Glauber dynamics of a lattice gas on the three-leg tube

Every site of the three-leg tube (each site has 2 leg bonds and 2 rung bonds) has a particle (●) or none (○). A configuration's weight has a factor 0 per leg bond with both ends occupied, 2 per rung bond with both ends occupied and 1/5 per particle. At rate 1 each site is redrawn given the rest. Bound the generator's least nonzero decay rate Δ, for all large periodic systems whose length is a multiple of 6 cells.

All bounds and ranges are rounded outwards (lower limits down, upper ones up). The percentage width comes from the printed bounds.

Dobrushin's bound. A one-site difference between two coupled copies heals at rate 1. It spreads to a neighbour no faster than its influence, the total variation by which it changes that neighbour's law. So Δ ≥ 1 − Σ influence. Throughout, outside neighbours are treated as independent, even if shared or adjacent, which only adds cases. A site's law, as one neighbour (the partner) changes, with one row for each value of its odds:
other neighbours | odds ●:○ without the partner | P(●) if the partner is ●, ○ | influence
leg bond:
leg ●, rung ●● | 0:1 | 0, 0 | 0
leg ○, rung ●● | 4:5 | 0, 4/9 | 4/9
leg ○, rung ●○ | 2:5 | 0, 2/7 | 2/7
leg ○, rung ○○ | 1:5 | 0, 1/6 | 1/6
rung bond:
leg ●●, rung ● | 0:1 | 0, 0 | 0
leg ○○, rung ● | 2:5 | 4/9, 2/7 | 10/63
leg ○○, rung ○ | 1:5 | 2/7, 1/6 | 5/42
Here 1 − (2·4/9 + 2·10/63) is −13/63, so it fails.

Pairs. Minus the generator is a sum H of projectors hₓ = 1 − (conditional average over site x), which commute unless adjacent, so H² ≥ H + Σ{h,h′} over bonds. Also {h,h′} ≥ −c(h + h′), with c the two sites' maximal correlation given the rest. The largest distinct values:
bond | their odds without each other | joint weights | c²
leg | 4:5, 4:5 | [[0,4], [4,5]] | 16²/(4·9·4·9) = 16/81
rung | 2:5, 2:5 | [[8,10], [10,25]] | 100²/(18·35·18·35) = 100/3969
So the largest c on each bond equals the largest influence, and this gains nothing on Dobrushin.

The coefficient of h may depend on the other sites, which h leaves alone. An exact check shows {h,h′} + ah + a′h′ ≥ 0 with these a, listed by the site's odds without its partner, for partner ●, ○ (a dash where h vanishes):
leg bond: 4:5 → –, 0.45; 2:5 → –, 0.29; 1:5 → –, 0.17
rung bond: 2:5 → −0.03, 0.33; 1:5 → −0.08, 0.25
Over its bonds, a site's a add up to 2·0.45 − 2·0.03 = 0.84 amid leg ○○, rung ●●; 2·0.29 + 0.33 − 0.08 = 0.83 amid leg ○○, rung ●○; 2·0.17 + 2·0.25 = 0.84 amid leg ○○, rung ○○. The largest possible sum is 0.84, so Δ ≥ 0.16.

Clusters. A semidefinite program shares the products in H² among the bonds and the connected sets of k sites, so that each set's Σb{h,h′} + Σah is ≥ 0 for every boundary. Then Δ ≥ 1 − Σa, summed over the sets that contain a site.
k | shapes | boundary cases | Δ ≥ (each a constant) | Δ ≥ (each a depends on the neighbours) | unknowns in the latter | seconds
2 | 2 | 14 | fails (≈ −0.21) | 0.184 | 7 | 0.01
3 | 3 | 82 | 0.0377 | 0.306 | 33 | 0.05
4 | 7 | 430 | 0.179 | 0.376 | 96 | 0.5
Without the positive products of non-neighbours, k = 4 gives 0.329.

Upper bound. Δ ≤ ⟨H²⟩/⟨H⟩ for any test function. Take Σεₓuₓ, with u = 1, 0 on ●, ○ and ε changing sign across leg bonds only. With dₓ = hₓuₓ, the ratio is 1 + 2Σ_bonds Re(ε*ε′)⟨dd′⟩/Σ_sites |ε|²⟨d²⟩. Each average lies between its extremes over all boundary conditions of a surrounding patch:
patch | ⟨d²⟩ | ⟨dd′⟩ leg | ⟨dd′⟩ rung | Δ ≤
8 sites (0.01 s) | 0.083 to 0.167 | 0.007 to 0.0268 | −0.0218 to −0.0064 | 0.840
10 sites (0.01 s) | 0.105 to 0.154 | 0.0113 to 0.0268 | −0.02 to −0.0099 | 0.725
14 sites (0.03 s) | 0.105 to 0.125 | 0.0171 to 0.0225 | −0.0131 to −0.0099 | 0.568
20 sites (0.4 s) | 0.113 to 0.118 | 0.0178 to 0.0191 | −0.012 to −0.0111 | 0.511
Per cell, the last is 1 + (−6·0.0178 − 6·0.0111)/(3·0.118). So 0.376 ≤ Δ ≤ 0.511, a width of 26% of the upper bound.